Bounds from closed walks for the Hubbard model of poly(1,3-cyclobutadienylene vinylene)

An infinite chain of C6H4 units is modelled by one π orbital on each of the sites A, B, C, D, E, F (carbon). Each cell's bonds, with the far end's cell offset in brackets, are of three types:
  α: E–F, with t = 2.6
  β: A–B, A–D, B–C, C–D, with t = 2.4
  γ: C–E, F–A(1), with t = 2.2
Coordination numbers are 3 for A and C, and 2 for B, D, E and F.

  H = −Σ_bonds t T_ij + Σ_sites U d_i,

with T_ij = Σ_σ (c†_iσ c_jσ + h.c.), n_i = n_i↑ + n_i↓ and d_i = n_i↑ n_i↓. Here U = 4. Energies are in eV. There is n = 1 electron per site, and e is the ground-state energy per site. What do closed walks prove about e and ⟨d⟩?

Bounds are rounded outwards (lower ones down, upper ones up), and quadrature weights so that they add up to 1. Gaps come from the printed bounds, as does the percentage after “at least”, which is rounded down.

The Langer–Mattis bound. The lattice is bipartite, so averaging over particle–hole conjugation makes every ⟨n_iσ⟩ = ½. Then b_iσ = (2n_i,−σ − 1)c_iσ has {b, b†} = 1 and ⟨{c, b†}⟩ = 0, so c and b obey Pauli's principle as two orbitals would. Since d = (c†b + b†c)/4 + n_σ/2, H is quadratic in them apart from U/4 per site, and a level ε of the hopping matrix gives the block [[ε, 0.5], [0.5, 0]] for each spin. Filling the negative levels gives
  e ≥ 1 − avg √(ε² + 1),
where avg is the mean over that matrix's spectrum. The Fermi sea in a staggered magnetic field ±Δ has ⟨d_i⟩ = ¼ − m_i², m_i being its staggered shift of ⟨n_i↑⟩. With |U|m² ≥ 2Δm − Δ²/|U|,
  e ≤ 1 + Δ²/4 − avg √(ε² + Δ²).

At wave number k the levels solve ε⁶ − 39.48ε⁴ + 290.6896ε² + (289.93536 cos k)ε = 0. Let w count the walks of j steps to each site, weighted by the product of their t. Then Σw², averaged over the start, is M_2j = avg ε^2j.
  From A (and likewise C), by j:
    1: 2.4 on B, D; 2.2 on F(−1). Σw² = 16.36.
    2: 16.36 on A; 11.52 on C; 5.72 on E(−1). Σw² = 433.0784.
    3: 66.912 on B, D; 50.864 on F(−1); 25.344 on E; 12.584 on C(−1). Σw² ≈ 12342.
  From B (and likewise D), by j:
    1: 2.4 on A, C. Σw² = 11.52.
    2: 11.52 on B, D; 5.28 on F(−1), E. Σw² = 321.1776.
    3: 66.912 on A, C; 13.728 on E(−1), F. Σw² ≈ 9331.3.
  From E (and likewise F), by j:
    1: 2.6 on F; 2.2 on C. Σw² = 11.6.
    2: 11.6 on E; 5.72 on A(1); 5.28 on B, D. Σw² = 223.0352.
    3: 50.864 on C; 42.744 on F; 25.344 on A; 13.728 on B(1), D(1). Σw² ≈ 5433.4.
Carried on to j = 6, this gives M_2 = (2 × 16.36 + 2 × 11.52 + 2 × 11.6)/6 = 13.16, M_4 = (2 × 433.0784 + 2 × 321.1776 + 2 × 223.0352)/6 ≈ 325.76, M_6 ≈ 9035.7, M_8 ≈ 262030, M_10 ≈ 7753500 and M_12 ≈ 231870000. Numbers marked ≈ are rounded from exact fractions, which the later steps use.

In x = ε², the square root has negative even derivatives and positive odd ones. So Gauss's quadrature overestimates its mean, and Radau's, with an extra node at x = 0, underestimates it.
  One Gauss node, at M_2: e ≥ 1 − √(13.16 + 1) ≥ −2.7630.
  One Radau node, at M_4/M_2 ≈ 24.754 with weight M_2²/M_4 ≈ 0.53163, and Δ = 1.2: 1 + 0.36 − (0.46837) × 1.2 − (0.53163)√(24.754 + 1.44) gives e ≤ −1.9229.
More nodes are zeros of the orthogonal polynomials P_(j+1) = εP_j − a_j P_(j−1), with a_j = 13.16, 286084/24675, ≈6.3685, ≈8.3574, ≈4.3131, ≈11.479. An equation with ≈ has rounded coefficients, and the nodes solve the exact one. Each sum is of weight × square root, and its bound is certified from unrounded values.
  Gauss, to M_6: x² − 31.123x + 83.81 ≈ 0 at 2.97780 and 28.14479; 0.59541 × 1.99444 + 0.40459 × 5.39859 ≈ 3.37173, so e ≥ −2.3718.
  Radau, to M_8, Δ = 0.99: 625x² − 24675x + 181681 = 0 at 9.79123 and 29.68877; 0.33333 × 0.99000 + 0.33334 × 3.28197 + 0.33333 × 5.53795 ≈ 3.26997, so e ≤ −2.0249.
  Gauss, to M_10: x³ − 43.793x² + 424.92x − 361.48 ≈ 0 at 0.93975, 12.79826 and 30.05508; 0.42422 × 1.39275 + 0.26331 × 3.71460 + 0.31247 × 5.57271 ≈ 3.31023, so e ≥ −2.3103.
  Radau, to M_12, Δ = 0.94: x³ − 55.272x² + 878.11x − 3698.3 ≈ 0 at 6.682864, 18.225860 and 30.363276; 0.300753 × 0.940000 + 0.268132 × 2.750721 + 0.141872 × 4.371437 + 0.289243 × 5.589891 ≈ 3.257285, so e ≤ −2.0363.
Walks of 16 steps give −2.2980 ≤ e ≤ −2.0413, and of 24 steps give −2.2930 ≤ e ≤ −2.0436, and of 32 steps give −2.2924 ≤ e ≤ −2.0439, in <0.1 s. By Radau's rule the lower formula is at most −2.2922.

Anderson's bound instead spreads one cell of H − μN over equivalent terms of an operator h on the sites A0 B0 C0 D0 E0 F0, numbered from 1, and takes its lowest level over all particle numbers. Sites are named by position, so B1 is site B of cell 1. The best weights, at μ = 2, round to
  h = −2.6 T_56 − 3.21(T_12 + T_14)/2 − 6.39(T_23 + T_34)/2 − 4.4 T_35 − 0.69 d_1 + 8.69 d_3 + 8(d_2 + d_4)/2 + 8.09 d_5 − 0.09 d_6 + 0.34 n_1 − 4.34 n_3 − 4(n_2 + n_4)/2 − 4.04 n_5 + 0.04 n_6.
With 0, 1, 2, … electrons the lowest levels are about 0.00, −10.35, −18.54, −22.02, −24.65, −25.621, −25.623, −25.629, −24.66, −22.04, −18.55, −10.36, 0.00. The proved minimum gives e ≥ [−25.6290 + 2 × 6]/6 = −2.2715. A separate certificate, not shown, has less rounded coefficients, and its own minimum over all particle numbers gives −2.2706.
Below, U varies, and the best bounds' gap is relative to |upper bound|.
U | Langer–Mattis | cluster | upper bound | gap
1 | −2.7626 | −2.8452 | −2.7035 | 2.2%
2 | −2.5867 | −2.6390 | −2.4732 | 4.6%
4 | −2.2924 | −2.2706 | −2.0439 | 11%
8 | −1.8431 | −1.6971 | −1.3961 | 22%
16 | −1.2796 | −1.0425 | −0.7866 | 33%
The cluster is better at U = 4, 8 and 16. At large U the two formulas tend to −26.32/|U| and −13.16/|U|.

At U = 4, a matrix-product state of bond dimension 100 improves the upper bound to −2.1420, so at least 39% of the gap between the two 32-step bounds lies on the upper side. Thus −2.2706 ≤ e ≤ −2.1420 eV. The lower bound comes from the separate certificate for the cluster. Since e is concave in U with slope ⟨d⟩, the chord to U = 8 gives ⟨d⟩ ≥ (−1.6971 + 2.1420)/4 ≥ 0.111, and that to U = 1 gives ⟨d⟩ ≤ (−2.1420 + 2.7626)/3 ≤ 0.207. Uncertified, the lower formula's slope is 0.133, and the best trial state has 0.171.